Second-order perturbation theory made rigorous: a lower bound on the ¹P° energy of Hf⁶⁴⁺

In Hf⁶⁴⁺, N = 8 electrons move around a fixed nucleus of charge Z = 72. In atomic units their nonrelativistic Hamiltonian is H = Σ h_i + Σ 1/r_ij, with h = −½∇² − Z/r and the second sum over the 28 pairs. We bound E, the lowest energy with total spin S = 0, orbital angular momentum L = 1 and odd parity, in the continuum and not just in a basis set. H conserves those and the z components of S and L, so we fix them all. States and levels of H always mean those of this sector. Working is shown rounded, but the final bounds have been verified in interval arithmetic from the exact integrals. Bounds on E are rounded outwards, and the windows between them come from the printed numbers. Some other working uses unrounded values, so its last digits may not match, and a number printed as zero may only be small.

Shells and pairs
The levels of h are −Z²/2n², which is −2592 for the K shell (1s) and −648 for the L shell (2s and 2p). Call everything orthogonal to them external, or X. There h ≥ −Z²/18 = −288.0. The lowest occupation of the shells is K²L⁶, with a one-electron energy of −(7/4)Z² = −9072. Its only ¹P° term comes from the configuration 1s² 2s 2p⁵. Call it Φ. Here are the hydrogenic pair states ψ, with the mean number of pairs that Φ has in each. The last column is the squared norm of the part of ψ/r₁₂ in which both electrons are external.
pair | number | ⟨r₁₂⟩ | ⟨1/r₁₂⟩ | both external
1s² ¹S | 1 | 0.03038 | 45.00 | 993
1s2s ¹S | 1/2 | 0.08570 | 16.69 | 189
1s2s ³S | 3/2 | 0.08697 | 13.53 | 5.12
1s2p ¹P° | 5/2 | 0.07095 | 18.71 | 97.9
1s2p ³P° | 15/2 | 0.07474 | 16.25 | 22.7
2s² ¹S | 0 | 0.1176 | 10.83 | –
2s2p ¹P° | 2 | 0.09342 | 13.78 | 66.5
2s2p ³P° | 3 | 0.1237 | 9.562 | 8.25
2p² ¹S | 2/3 | 0.09489 | 15.61 | 170
2p² ³P | 6 | 0.1003 | 11.81 | 18.7
2p² ¹D | 10/3 | 0.09811 | 13.33 | 66.6
The pairs 2s² ¹S and 2p² ¹S have the same symmetry. The element between them is 0.02622 for r₁₂.

The upper bound
Summed over the pairs, the repulsion is 45.00 + (1/2)·16.69 + (3/2)·13.53 + (5/2)·18.71 + (15/2)·16.25 + 2·13.78 + 3·9.562 + (2/3)·15.61 + 6·11.81 + (10/3)·13.33 = 424.3, so the hydrogenic state has the energy −8647.7. With Z − q in place of Z in its orbitals, it has −(7/4)(Z² − q²) + 5.893(Z − q). That is least at q = 1.68, and gives E ≤ −8652.6. Hydrogenic orbitals with the separate charges 71.6 for 1s, 69.9 for 2s and 68.7 for 2p, made orthogonal in order of n, give E ≤ −8655.6.

Floors under the other states
Bazley's inequality says that 1/r₁₂ ≥ Π(Π r₁₂ Π)⁻¹Π for any projector Π on pair states. For each pair we may choose Π according to where the other electrons are, since that commutes with everything that acts on the pair. Take Π to project on the KK, KL or LL pair states, whichever makes the number of K electrons 2. The resulting Hamiltonian conserves the occupation of the shells. With two K electrons, each pair within the K and L shells keeps a repulsion of 1/⟨r₁₂⟩. The exception is 2s² ¹S with 2p² ¹S, whose 2 × 2 matrix has to be inverted. That gives them 9.064 and 11.23, with −2.504 between them. All other pairs keep nothing.

In K²L⁵X, the K and L electrons must have spin 1/2. Of such terms, 1s² 2s² 2p³ ²D° keeps the least repulsion, 32.91 + 11.67 + 3·11.50 + (3/2)·14.09 + (9/2)·13.38 + 9.064 + (3/2)·10.70 + (9/2)·8.084 + (3/2)·9.974 + (3/2)·10.19 = 252.2. In the same way, each other occupation that occurs in the sector has a floor under its energy.
occupation | one-electron energy ≥ | lowest term | repulsion kept | floor
K²L⁵X | −8712.0 | 1s² 2s² 2p³ ²D° | 252.2 | −8459.8
K²L⁴X² | −8352.0 | 1s² 2s² 2p² with 1s² 2p⁴ ³P | 187.2 | −8164.8
KL⁷ | −7128.0 | – | 0 | −7128.0
KL⁶X | −6768.0 | – | 0 | −6768.0
KL⁵X² | −6408.0 | – | 0 | −6408.0
L⁷X | −4824.0 | – | 0 | −4824.0
L⁶X² | −4464.0 | – | 0 | −4464.0
Of the remaining occupations that symmetry doesn't rule out, K²L³X³ has the lowest floor, −7859.6.
Φ itself keeps a repulsion of 338.5, for an energy of −8733.5. So far, then, E ≥ −8733.5.

Treating Φ exactly
We needn't give up any repulsion in Φ. Let μ = ⟨Φ|H|Φ⟩ = −8647.7, and let R = (H − μ)Φ be the residual. Divide the states orthogonal to Φ into parts, such that H is at least the operator that equals μ + g_c on part c, and let w_c be the squared norm of R in that part. For a state aΦ + Σ χ_c, completing the square in each χ_c gives
⟨H − μ + x⟩ ≥ x|a|² + Σ [2 Re(a⟨χ_c|R⟩) + (x + g_c)|χ_c|²] ≥ [x − Σ w_c/(x + g_c)]|a|².
So E ≥ μ − x whenever every x + g_c is positive and x ≥ Σ w_c/(x + g_c). This is the Feshbach–Schur, or Löwdin, bound. Each gap g_c is a floor less μ.

Since Φ is an eigenstate of Σ h_i, R is just the part of (Σ 1/r_ij)Φ that is orthogonal to Φ. Its weight in K²L⁴X² is 2·66.5 + 3·8.25 + (2/3)·170 + 6·18.7 + (10/3)·66.6 = 605. Its weight in K²L⁵X can be estimated from the spherical mean Y(r) of the potential that an outer electron feels from the others. The external part of Y times its orbital has a squared norm of ⟨Y²⟩ less the part within K and L, which is 9022 − 8101 = 921 for 2s and 10680 − 9791 = 890 for 2p. That adds up to 5370 over the outer electrons, and with exchange and the other moves it is 4612. Its whole squared norm is the variance σ² = 7501, and the lowest gap is g = 187.9. Temple's inequality would give x = σ²/g = 39.9. Our inequality with a single part needs x(x + 187.9) = 7501, or x = 33.8. But not all of R lies at the lowest floor. With one part for each occupation, x = 23.9:
part | weight w | gap g | w/(x + g)
K²L⁵X | 4612 | 187.9 | 21.8
K²L⁴X² | 605 | 482.9 | 1.2
KL⁷ | 192 | 1520 | 0.1
KL⁶X | 563 | 1880 | 0.3
KL⁵X² | 517 | 2240 | 0.2
L⁷X | 19.2 | 3824 | 0.0
L⁶X² | 993 | 4184 | 0.2

Step 1
We can divide a part further by the hydrogenic shell n of its external electrons, counting the continuum as n = ∞. Beyond shell n, each has h ≥ −Z²/2(n + 1)². At each step we try separating the next shell wherever we can, as far as n = 4 for one external electron and n = 3 for two.

Fixing the angular momentum l of a lone external electron fixes the parity of the others and limits their L, which can rule out their lowest term. In each part of K²L⁵X that isn't yet divided by l, we try separating the l with the most weight among those that would raise the floor.

The Hamiltonian H′ behind the floors discards D = H − H′ ≥ 0, whose mean in Φ is Δ = 424.3 − 338.5 = 85.7. With P = |Φ⟩⟨Φ|, our bound amounts to dropping (1 − P)D(1 − P). If we drop (1 − τP)D(1 − τP) instead, R is multiplied by τ, and Φ loses (1 − τ)²Δ. Writing s = Σ w_c/(x + g_c), the condition becomes x ≥ (1 − τ)²Δ + τ²s, which at the best τ is x ≥ sΔ/(s + Δ).

Of the seven divisions that we try, we list the best two.
try | x falls by
separate n = 3 in K²L⁵X | 4.8
separate l = 1 in K²L⁵X | 0.6
use the discarded repulsion | 4.9
So we use the discarded repulsion. Then x = 19.0, with s = 24.4.

Step 2
Of the seven divisions that we try, we list the best three.
try | x falls by
separate n = 3 in K²L⁵X | 3.2
separate l = 1 in K²L⁵X | 0.4
separate n = 3 in K²L⁴X² | 0.2
So we separate n = 3 in K²L⁵X. Then x = 15.7, with:
part | weight w | gap g | w/(x + g)
K²L⁵X with n = 3 for X | 1699 | 187.9 | 8.3
K²L⁵X with n ≥ 4 for X | 2913 | 313.9 | 8.8

Step 3
The floors don't need any repulsion in Φ. So where Π would put a pair's electron back in the L shell to make K²L⁶, we can instead project on pairs with that electron in shell n = 3. The largest eigenvalue of r₁₂ is under 13.62/Z with a K partner and 16.81/Z with an L partner, so that shell's floor in K²L⁵X rises by 72(2/13.62 + 5/16.81) = 32.0. But Φ then keeps only its KK repulsion, so Δ grows to 391.4.

Of the eight divisions that we try, we list the best three.
try | x falls by
separate l = 1 in K²L⁵X with n = 3 for X | 0.2
separate n = 4 in K²L⁵X | 0.7
separate n = 3 in K²L⁴X² | 0.2
let the n = 3 electron of K²L⁵X feel the repulsion | −1.5
So we separate n = 4 in K²L⁵X. Then x = 15.0, with:
part | weight w | gap g | w/(x + g)
K²L⁵X with n = 4 for X | 467 | 313.9 | 1.4
K²L⁵X with n ≥ 5 for X | 2447 | 372.2 | 6.3

Step 4
Of the eight divisions that we try, we list the best three.
try | x falls by
separate l = 1 in K²L⁵X with n = 3 for X | 0.2
separate l = 1 in K²L⁵X with n ≥ 5 for X | 0.1
separate n = 3 in K²L⁴X² | 0.2
let the n = 3 electron of K²L⁵X feel the repulsion | −1.3
So we separate n = 3 in K²L⁴X². Then x = 14.8, with:
part | weight w | gap g | w/(x + g)
K²L⁴X² with n = 3 for an X | 97.7 | 482.9 | 0.2
K²L⁴X² with n ≥ 4 for both X | 508 | 734.9 | 0.7

Step 5
Of the seven divisions that we try, we list the best three.
try | x falls by
separate l = 1 in K²L⁵X with n = 3 for X | 0.2
separate l = 1 in K²L⁵X with n = 4 for X | 0.0
separate l = 1 in K²L⁵X with n ≥ 5 for X | 0.1
let the n = 3 electron of K²L⁵X feel the repulsion | −1.2
We keep a try only if it lowers x by at least 0.2, before rounding. Here none does, so we stop.

The proof
Take x = 14.9. The lowest gap of any state is 187.9, so every x + g_c is positive, and Σ w_c/(x + g_c) = 1698.8/202.80 + 466.63/328.80 + 2446.6/387.12 + 97.703/497.79 + 507.54/749.79 + 191.77/1534.6 + 563.07/1894.6 + 517.05/2254.6 + 19.213/3838.6 + 993.17/4198.6 = 17.88. With Δ = 85.74, that makes sΔ/(s + Δ) = 14.80 ≤ x. So E ≥ μ − 14.9, with μ ≥ −8647.8.

Result
−8662.7 ≤ E ≤ −8655.6. The window of 7.1 is 1.7% of the hydrogenic state's repulsion, where Bazley's inequality alone left 77.9. For comparison, we try the hydrogenic states of four other terms, each at its best q. Three come out below our window, and the highest of those is 1s² 2s² 2p⁴ with 1s² 2p⁶ ¹S. It has a repulsion of 5.707Z, so with q = 1.63 its energy is at most −8665.7. That proves that the lowest ¹P° state lies at least 3.0 above the lowest ¹S state.